Limits on short-range order in an alloy on the stretched triangular lattice

The infinite stretched triangular lattice consists of the integer points (x, y) with x + y even, with metric R² = x² + 5y². A fraction θ of the sites hold solute atoms (n = 1), and the rest host atoms (n = 0). Each symmetry class of pairs has a mean P = ⟨nᵢnⱼ⟩ and a Warren–Cowley parameter α = (P − θ²)/(θ − θ²).

class | R² | example | pairs per site
1 | 4 | (0,0) to (2,0) | 1
2 | 6 | (0,0) to (1,1) | 2
4 | 16 | (0,0) to (4,0) | 1

Bound α₄ from both sides, over all arrangements with (θ, α₁, α₂) = (1/2, 0.3, −0.2), (1/2, −0.1, 0.35), (1/3, −0.25, −0.15), (2/5, −0.6, −0.25) or (1/3, 0.05, −0.5).

An inequality that holds in every state of a small cluster can be averaged over all the cluster's symmetry images. That makes it a linear constraint on the moments (θ, P₁, P₂, P₄) in any configuration, periodic or not. Below, a, b, c, … are the values on a cluster's sites, in order, and brackets give the classes of their pairs. Coexisting domains of periodic structures attain any weighted mean of their moments.

For (1/2, 0.3, −0.2), P = (1 + α)/4.
Trivially P₁ ≥ 0, so α₁ ≥ −1. Let I be solute atoms only where x − y ≡ 0 mod 4 (2-site cell), with moments (1/2, 0, 1/4, 1/2). Pure I attains it.
On the pair a (0,0), b (2,0) [in class 1], L₁ = ⟨b(1−a)⟩ = θ − P₁ ≥ 0.
P₁ = θ − L₁ ≤ 1/2, so α₁ ≤ 1. Let II be the pure host, with moments (0, 0, 0, 0). Let III be the pure solute, with moments (1, 1, 1, 1). The mixture (1/2) II + (1/2) III attains it.

Now fix α₁ = 0.3, so that P₁ = 13/40.
On the triangle a (0,0), b (2,0), c (1,1) [ab in class 1; ac, bc in 2], the integer N = a+b+c has ⟨N⟩ = 3θ and ⟨N²⟩ = 3θ + 2P₁ + 4P₂, so (N−1)(N−2) ≥ 0 gives L₂ = 1 − 3θ + P₁ + 2P₂ ≥ 0.
P₂ = (3θ + L₂ − 1 − P₁)/2 ≥ 7/80, so α₂ ≥ −13/20. Let IV be solute atoms only where x ≡ 0, 2 mod 5 (5-site cell), with moments (2/5, 1/5, 0, 0). Let V be solute atoms only where x ≡ 0 mod 2 (2-site cell), with moments (1/2, 1/2, 0, 1/2). Let VI be host atoms only where x ≡ 0 mod 3 (3-site cell), with moments (2/3, 1/3, 1/3, 1/3). The mixture (7/16) IV + (3/10) V + (21/80) VI attains it.
On the sites of L₂, (a+b−c)(a+b−c−1) ≥ 0 gives L₃ = θ + P₁ − 2P₂ ≥ 0.
P₂ = (θ + P₁ − L₃)/2 ≤ 33/80, so α₂ ≤ 13/20. The mixture (13/40) II + (7/20) I + (13/40) III attains it.

Now fix α₂ = −0.2, so that P₁ = 13/40 and P₂ = 1/5.
On (−2,0), (0,0), (2,0) [ab, bc in 1; ac in 4], (a−b+c)(a−b+c−1) ≥ 0 gives L₄ = θ − 2P₁ + P₄ ≥ 0.
P₄ = 2P₁ + L₄ − θ ≥ 3/20, so α₄ ≥ −2/5. Let VII be solute atoms only where x − y ≡ 0, 2 mod 8 (4-site cell), with moments (1/2, 1/4, 3/8, 0). The mixture (1/120) II + (17/24) IV + (2/15) VII + (3/20) III attains it.
On (0,0), (4,0) [in class 4], L₅ = ⟨b(1−a)⟩ = θ − P₄ ≥ 0.
P₄ = θ − L₅ ≤ 1/2, so α₄ ≤ 1. The mixture (9/80) II + (7/20) I + (17/40) V + (9/80) III attains it. These bounds on α₄ span 70% of a lone pair's range, −1 to 1.

For (1/2, −0.1, 0.35), P = (1 + α)/4, so P₁ = 9/40 and P₂ = 27/80.
On the sites of L₄, (a+b+c−1)(a+b+c−2) ≥ 0 gives L₆ = 1 − 3θ + 2P₁ + P₄ ≥ 0.
P₄ = 3θ + L₆ − 1 − 2P₁ ≥ 1/20, so α₄ ≥ −4/5. Let VIII be solute atoms only where x ≡ 0 mod 3 (3-site cell), with moments (1/3, 0, 0, 0). The mixture (3/40) VIII + (1/20) I + (4/5) VII + (3/40) VI attains it.
P₄ = θ − L₅ ≤ 1/2, so α₄ ≤ 1. The mixture (1/5) II + (11/20) I + (1/20) V + (1/5) III attains it. These bounds on α₄ span 90% of a lone pair's range, −1 to 1.

For (1/3, −0.25, −0.15), P = (1 + 2α)/9, so P₁ = 1/18 and P₂ = 7/90.
Trivially P₄ ≥ 0, so α₄ ≥ −1/2. The mixture (29/270) II + (2/3) VIII + (1/54) IV + (28/135) VII attains it.
P₄ = θ − L₅ ≤ 1/3, so α₄ ≤ 1. Let IX be solute atoms only at (0,0), with periods (4,0), (2,2) (4-site cell), with moments (1/4, 0, 0, 1/4). The mixture (4/45) II + (22/45) IX + (14/45) I + (1/9) V attains it. These bounds on α₄ span 100% of a lone pair's range, −1/2 to 1.

For (2/5, −0.6, −0.25), P = (4 + 6α)/25, so P₁ = 2/125 and P₂ = 1/10.
P₄ = 3θ + L₆ − 1 − 2P₁ ≥ 21/125, so α₄ ≥ 1/30. The mixture (78/125) VIII + (8/25) I + (4/125) VII + (3/125) VI attains it.
On a (−2,0), b (0,0), c (2,0), d (−1,1), e (1,1), add these lines, whose means follow the arrows:
  −2(b + d + e) → −6θ
  2de + ab + bc → 4P₁
  2(ad + bd + be + ce) → 8P₂
  −2ac → −2P₄
Over 2⁵ states the least sum is −2, so L₇ = 1 − 3θ + 2P₁ + 4P₂ − P₄ ≥ 0.
P₄ = 1 − 3θ + 2P₁ + 4P₂ − L₇ ≤ 29/125, so α₄ ≤ 3/10. The mixture (8/125) IX + (63/125) VIII + (2/5) I + (4/125) V attains it. These bounds on α₄ span 16% of a lone pair's range, −2/3 to 1. They rule out α₄ = 0.

For (1/3, 0.05, −0.5), P = (1 + 2α)/9, so P₁ = 11/90 and P₂ = 0.
Trivially P₄ ≥ 0, so α₄ ≥ −1/2. The mixture (11/90) II + (4/15) VIII + (11/18) IV attains it.
P₄ = 1 − 3θ + 2P₁ + 4P₂ − L₇ ≤ 11/45, so α₄ ≤ 3/5. The mixture (22/45) IX + (4/15) VIII + (11/45) V attains it. These bounds on α₄ span 73% of a lone pair's range, −1/2 to 1.

The searches whose results were kept took 0.02 s, with candidate clusters and inequalities already listed.